Flux 0 or π in the Hubbard model on a chain with four-rings and three sites per cell

Spin-½ electrons move on an infinite one-dimensional lattice with sites A, B and C in each cell. Each cell's bonds, with the far end's cell offset in brackets, are of three types:
  α: A–B, A–C
  β: A–A(1)
  γ: B–C(1)
Coordination numbers are 4 for A, and 2 for B and C.

  H = −Σ_bonds t T_ij + Σ_sites U d_i,

with T_ij = Σ_σ (c†_iσ c_jσ + h.c.), n_i = n_i↑ + n_i↓ and d_i = n_i↑ n_i↓. Here t = 1 and U = 1. In a second model t has the opposite sign on B–C(1), in every cell. Which has the lower ground-state energy per site e, at n = 1/6, 1/3, 2/3, 5/6 and 1 electrons per site?

Bounds are rounded outwards (lower ones down, upper ones up), and a tiny safety margin can shift even round values. Gaps come from the printed numbers.

Only the product of signs around a ring matters. The mean diagonal element of the k-th power of the matrix −t_ij sums closed walks of k steps. For k = 2 to 6 it is 8/3, 0, 16, 0 and 344/3 in the first model, and 8/3, 0, 32/3, 0 and 152/3 in the second, so rings of four sites tell them apart.

Lower bounds come from Anderson's argument. In a symmetry-averaged state equivalent terms have equal means, so one cell of H − μ Σ n_i has the same mean as any cluster operator h with the same total coefficient for each type of term. That mean is at least the lowest level of h over all particle numbers. The equivalent sites are B ~ C. In the second model the symmetries may change signs of c, so within a type a hopping on a reversed bond counts with a minus sign. The coefficients are optimized on the sites A0 B0 A1 C1, and then on A0 B0 A1 B1 C1 A2 C2, there with T_ij and S_i·S_j allowed on further pairs (S_i the spin at i), in 0.8 s a point. Sites are named by position, so B1 is site B of cell 1. Upper bounds are from matrix-product states of bond dimension up to 56. The gap between the two is given relative to the energy that the upper bound gains over uncorrelated sites, filled at random so as to minimize just the on-site terms. These have energy 0.

For the first model at n = 2/3, with sites numbered from 1 as listed, the coefficients on four sites, at μ = 0.225, round to
  h = −2(T_12 + T_34)/2 − T_13 − T_24 + (d_1 + d_3)/2 + 2(d_2 + d_4)/2 − 0.225(n_1 + n_3)/2 − 0.45(n_2 + n_4)/2.
With 0, 1, 2, … electrons the lowest levels are about 0.00, −2.17, −4.171, −4.166, −4.172, −3.77, −3.36, −0.95, 1.65. The proved minimum gives e ≥ [−4.1723 + 0.225 × 2]/3 ≥ −1.241.

For the second, the coefficients on four sites, at μ = −1.4, round to
  h = −2(T_12 + T_34)/2 − T_13 + T_24 + (d_1 + d_3)/2 + 2(d_2 + d_4)/2 + 1.4(n_1 + n_3)/2 + 2.8(n_2 + n_4)/2.
The levels are about 0.00, −0.63, −1.07, −1.123, −0.89, 1.68, 4.39, 7.71, 11.40. The proved minimum gives e ≥ [−1.1230 − 1.4 × 2]/3 ≥ −1.308.

The table's other lower bounds, including all those on 7 sites, come from separate certificates that are not shown. Unless stated otherwise, what follows uses the better lower bound in each row.
n | model | lower bound, 4 sites | lower bound, 7 sites | upper bound | gap
1/6 | first | −0.501 | −0.494 | −0.467 | 5.8%
1/6 | second | −0.428 | −0.416 | −0.392 | 6.1%
1/3 | first | −0.965 | −0.861 | −0.804 | 7.1%
1/3 | second | −0.798 | −0.737 | −0.690 | 6.8%
2/3 | first | −1.241 | −1.162 | −1.146 | 1.4%
2/3 | second | −1.308 | −1.195 | −1.158 | 3.2%
5/6 | first | −1.204 | −1.132 | −1.094 | 3.5%
5/6 | second | −1.496 | −1.320 | −1.257 | 5.0%
1 | first | −1.165 | −1.073 | −1.042 | 3.0%
1 | second | −1.649 | −1.323 | −1.258 | 5.2%

The second energy minus the first lies, at
  n = 1/6: between −0.416 + 0.467 = 0.051 and −0.392 + 0.494 = 0.102, so the first model is lower.
  n = 1/3: between −0.737 + 0.804 = 0.067 and −0.690 + 0.861 = 0.171, so the first model is lower.
  n = 2/3: between −1.195 + 1.146 = −0.049 and −1.158 + 1.162 = 0.004, so these bounds do not decide. The trial energies differ by −0.012.
  n = 5/6: between −1.320 + 1.094 = −0.226 and −1.257 + 1.132 = −0.125, so the second model is lower.
  n = 1: between −1.323 + 1.042 = −0.281 and −1.258 + 1.073 = −0.185, so the second model is lower.
The 4-site bounds already decide n = 1/6, 1/3, 5/6 and 1. By continuity the two energies cross between n = 1/3 and 5/6.